Barta's bound for the Heisenberg model on a polyhedron of 16 quadrilaterals

For 18 spins 1/2, H = Σ Sᵢ·Sⱼ over 32 bonds: the path 1–2–…–17, 1–6, 1–16, 2–5, 2–9, 3–8, 4–7, 6–17, 8–11, 8–17, 9–16, 10–13, 10–18, 12–15, 12–17, 14–18, 16–18. Bound the lowest energy E with total Sᶻ = 1, and the step from E to the lowest energy with Sᶻ = 2.

Bounds are rounded outwards (lower ones down, upper ones up) unless marked “about”. Errors and the step's range come from the printed bounds.

Rotating the sublattice {2,4,6,8,10,12,14,16} by π about z (Marshall) makes every exchange element −1/2, so E ≥ min Hψ/ψ for any ψ > 0 on the 43,758 configurations with 8 spins down. By Lieb–Mattis the ground state has spin (10 − 8)/2 = 1, so E is its energy. If a counts antiparallel bonds, ψ = 1 has Hψ/ψ = 8 − a. As a is at most 32 and averages 32×2×8×10/(18×17) = 2560/153, −24 ≤ E ≤ −8.732.

Take ψ = tᵃ with t = 1.25. Exchanging an antiparallel bond's spins adds −½t^(the change in a) to the diagonal energy. The worst configuration at 12 of the 24 values of a:
a | configurations | down spins of the worst | Hψ/ψ
32 | 1 | {2,4,6,8,10,12,14,16} | −8 − ½(6t⁻⁴ + 12t⁻⁵ + 10t⁻⁶ + 4t⁻⁷) ≥ −12.926
27 | 16 | {3,5,6,8,10,12,14,16} | −5.5 − ½(2t + 2 + 2t⁻¹ + t⁻² + t⁻³ + 7t⁻⁴ + 8t⁻⁵ + 3t⁻⁶ + t⁻⁷) ≥ −12.369
25 | 80 | {2,4,6,8,9,10,12,14} | −4.5 − ½(t⁷ + 2t⁻¹ + 2t⁻² + 7t⁻³ + 9t⁻⁴ + 4t⁻⁵) ≥ −12.615
23 | 404 | {1,5,7,8,9,10,12,14} | −3.5 − ½(t³ + t² + t + 3 + 2t⁻¹ + 5t⁻² + 7t⁻³ + t⁻⁴ + 2t⁻⁵) ≥ −12.108
21 | 1724 | {2,6…10,12,14} | −2.5 − ½(t⁷ + t⁴ + 1 + 7t⁻¹ + 4t⁻² + 3t⁻³ + 2t⁻⁴ + 2t⁻⁵) ≥ −12.191
19 | 4376 | {3,4,6,9,10,13,15,16} | −1.5 − ½(2t³ + 2t² + 5t + 6 + t⁻² + 3t⁻³) ≥ −12.229
17 | 6728 | {2,5,7,8,9,12,14,15} | −0.5 − ½(2t⁴ + 2t³ + t² + 4t + 6 + 2t⁻¹) ≥ −11.976
15 | 5504 | {2,5,7…11,14} | 0.5 − ½(t⁷ + 2t⁵ + t³ + t² + 5t + 3 + 2t⁻²) ≥ −11.959
13 | 2456 | {3,4,8,9,12,15,16,17} | 1.5 − ½(t⁶ + 4t⁴ + 2t³ + 4t² + t + 1) ≥ −11.494
11 | 568 | {1,2,3,8,9,15,16,17} | 2.5 − ½(2t⁶ + t⁵ + 3t⁴ + t³ + 3t² + t) ≥ −10.448
9 | 48 | {2,3,4,7…11} | 3.5 − ½(2t⁷ + 2t⁵ + 3t³ + t² + t) ≥ −8.657
7 | 8 | {2…9} | 4.5 − ½(t⁵ + 2t⁴ + 2t³ + t² + t) ≥ −2.827
The other values of a give at least −12.820, so E ≥ −12.926.

For comparison, H is the sum of the stars of 3, 4 and 5 bonds around {2,4,6,8,10,12,14,16}, with the minima −(3 + 2)/4, −(4 + 2)/4 and −(5 + 2)/4, so E ≥ −2×1.25 − 4×1.5 − 2×1.75 = −12.

The eigenvector certifies −11.29592 ≤ E ≤ −11.29591. Barta's and Rayleigh's bounds, each optimized, with parameters counted after symmetry and errors relative to that upper end:
  tᵃ (1 parameter, 0.1 s): −12.826 (14%) and −10.816 (4.2%)
  a factor per bond and site (15 parameters, 0.2 s): −12.158 (7.6%) and −10.951 (3.1%)
  + pairs at distance 2 (32 parameters, 0.4 s): −12.010 (6.3%) and −11.088 (1.8%)
  + all pairs (50 parameters, 2 s): −11.847 (4.9%) and −11.159 (1.2%)
Rayleigh's best t is about 1.331, and at its unrounded value Barta's bound is about −15.4.

With 7 spins down, such functions give [−10.944, −10.252]. So by them alone the step lies between −10.944 + 11.159 = 0.215 and −10.252 + 11.847 = 1.595. That sector's eigenvector certifies [−10.31211, −10.31210], and the two eigenvectors narrow the difference to [0.9838, 0.98382].